The zero-point energy of springs on a graph of six sites and nine bonds

Each site has a position x and a momentum p = −i∂/∂x. Enclose the lowest eigenvalue E₀ of
  (a) 2H = Σ pᵢ² + x₁² + x₂² + x₃² + x₄² + x₅² + x₆² + 2(x₁ − x₂)² + 2(x₁ − x₃)² + 2(x₁ − x₄)² + 2(x₂ − x₄)² + 2(x₂ − x₅)² + 2(x₃ − x₄)² + 2(x₃ − x₅)² + 2(x₄ − x₆)² + 2(x₅ − x₆)²
  (b) 2H = Σ pᵢ² + 4x₁² + 4x₂² + 4x₃² + 4x₄² + 4x₅² + 4x₆² + (x₁ − x₂)² + (x₁ − x₃)² + (x₁ − x₄)² + (x₂ − x₄)² + (x₂ − x₅)² + (x₃ − x₄)² + (x₃ − x₅)² + (x₄ − x₆)² + (x₅ − x₆)²

Bounds are rounded outwards (lower ones down, upper ones up), and the rounded matrix W has its diagonal lowered where the proof needs it. Percentages come from the rounded numbers as printed.

(a) The potential is xᵀKx/2, with K = [[7, −2, −2, −2, 0, 0], [−2, 7, 0, −2, −2, 0], [−2, 0, 7, −2, −2, 0], [−2, −2, −2, 9, 0, −2], [0, −2, −2, 0, 7, −2], [0, 0, 0, −2, −2, 5]]. Dropping the springs gives E₀ ≥ 3, and a product of Gaussians gives E₀ ≤ ½Σ√Kᵢᵢ = 3/2 + √5/2 + 2√7 ≤ 7.9096. The exact answer is ½ tr √K, so let W be a rounded, symmetric √K. With A = ∇ + Wx and R = K − W², 2H = A†·A + ΣWᵢᵢ + xᵀRx. If R is diagonally dominant then R ⪰ 0, and ½ tr W is a lower bound. The energy of the state exp(−xᵀWx/2) exceeds that by ¼ tr(RW⁻¹), which is at most (tr R)/(4w) if W ⪰ w > 0.

Keeping only the diagonal and the bonds, take W = [[2.3, −0.5, −0.5, −0.5, 0, 0], [−0.5, 2.2, 0, −0.4, −0.4, 0], [−0.5, 0, 2.2, −0.4, −0.4, 0], [−0.5, −0.4, −0.4, 2.6, 0, −0.4], [0, −0.4, −0.4, 0, 2.2, −0.5], [0, 0, 0, −0.4, −0.5, 1.8]].
Then R = [[0.96, 0.05, 0.05, 0.05, −0.4, −0.2], [0.05, 1.59, −0.57, −0.33, −0.24, −0.36], [0.05, −0.57, 1.59, −0.33, −0.24, −0.36], [0.05, −0.33, −0.33, 1.51, −0.52, −0.24], [−0.4, −0.24, −0.24, −0.52, 1.59, 0], [−0.2, −0.36, −0.36, −0.24, 0, 1.35]], whose diagonal dominates by 0.21, 0.04, 0.04, 0.04, 0.19, 0.19. So E₀ ≥ 6.65. Gershgorin's discs give w = 0.8, and E₀ ≤ 6.65 + 8.59/(4·0.8) = 2987/320 ≤ 9.3344, which does not improve on the earlier upper bound.

Take W = [[2.4, −0.45, −0.45, −0.45, −0.1, −0.05], [−0.45, 2.45, −0.1, −0.45, −0.45, −0.1], [−0.45, −0.1, 2.45, −0.45, −0.45, −0.1], [−0.45, −0.45, −0.45, 2.8, −0.1, −0.45], [−0.1, −0.45, −0.45, −0.1, 2.45, −0.45], [−0.05, −0.1, −0.1, −0.45, −0.45, 2.05]].
Then R = [[0.62, −0.115, −0.115, −0.0975, 0.0125, −0.115], [−0.115, 0.37, −0.1275, 0.025, 0.025, 0.0125], [−0.115, −0.1275, 0.37, 0.025, 0.025, 0.0125], [−0.0975, 0.025, 0.025, 0.34, −0.1275, 0.025], [0.0125, 0.025, 0.025, −0.1275, 0.37, −0.115], [−0.115, 0.0125, 0.0125, 0.025, −0.115, 0.37]], whose diagonal dominates by 0.165, 0.065, 0.065, 0.04, 0.065, 0.09. So E₀ ≥ 7.3. Gershgorin's discs give w = 0.9, and E₀ ≤ 7.3 + 2.44/(4·0.9) = 359/45 ≤ 7.9778, which does not improve on the earlier upper bound.

Hence 7.3 ≤ E₀ ≤ 7.9096, a gap of 12% of the upper bound on what the springs add (7.9096 − 3 = 4.9096). Numerically (uncertified) E₀ ≈ 7.5593, so the upper bound has 57% of the slack.

(b) Now K = [[7, −1, −1, −1, 0, 0], [−1, 7, 0, −1, −1, 0], [−1, 0, 7, −1, −1, 0], [−1, −1, −1, 8, 0, −1], [0, −1, −1, 0, 7, −1], [0, 0, 0, −1, −1, 6]]. Without springs, E₀ ≥ 6, and a product of Gaussians gives E₀ ≤ ½Σ√Kᵢᵢ = √2 + √6/2 + 2√7 ≤ 7.9305.

Take W = [[2.5, −0.2, −0.2, −0.2, 0, 0], [−0.2, 2.5, 0, −0.2, −0.2, 0], [−0.2, 0, 2.5, −0.2, −0.2, 0], [−0.2, −0.2, −0.2, 2.7, 0, −0.2], [0, −0.2, −0.2, 0, 2.5, −0.2], [0, 0, 0, −0.2, −0.2, 2.3]].
Then R = [[0.63, −0.04, −0.04, −0.04, −0.08, −0.04], [−0.04, 0.63, −0.12, 0, 0, −0.08], [−0.04, −0.12, 0.63, 0, 0, −0.08], [−0.04, 0, 0, 0.55, −0.12, 0], [−0.08, 0, 0, −0.12, 0.63, −0.04], [−0.04, −0.08, −0.08, 0, −0.04, 0.63]], whose diagonal dominates by 0.39, 0.39, 0.39, 0.39, 0.39, 0.39. So E₀ ≥ 7.5. Gershgorin's discs give w = 1.9, and E₀ ≤ 7.5 + 3.7/(4·1.9) = 607/76 ≤ 7.9869, which does not improve on the earlier upper bound.

Take W = [[2.6, −0.2, −0.2, −0.2, −0.02, 0], [−0.2, 2.6, −0.02, −0.2, −0.2, −0.02], [−0.2, −0.02, 2.6, −0.2, −0.2, −0.02], [−0.2, −0.2, −0.2, 2.78, −0.02, −0.2], [−0.02, −0.2, −0.2, −0.02, 2.6, −0.2], [0, −0.02, −0.02, −0.2, −0.2, 2.4]].
Then R = [[0.1196, −0.008, −0.008, −0.0044, 0.02, −0.052], [−0.008, 0.1192, −0.0164, 0.024, 0.024, 0.0196], [−0.008, −0.0164, 0.1192, 0.024, 0.024, 0.0196], [−0.0044, 0.024, 0.024, 0.1112, −0.0164, 0.024], [0.02, 0.024, 0.024, −0.0164, 0.1192, −0.012], [−0.052, 0.0196, 0.0196, 0.024, −0.012, 0.1592]], whose diagonal dominates by 0.0272, 0.0272, 0.0272, 0.0184, 0.0228, 0.032. So E₀ ≥ 7.79. Gershgorin's discs give w = 1.96, and E₀ ≤ 7.79 + 0.7476/(4·1.96) ≤ 7.8854.

Hence 7.79 ≤ E₀ ≤ 7.8854, a gap of 5.1% of the upper bound on what the springs add (7.8854 − 6 = 1.8854). Numerically E₀ ≈ 7.8648, so the lower bound has 78% of the slack.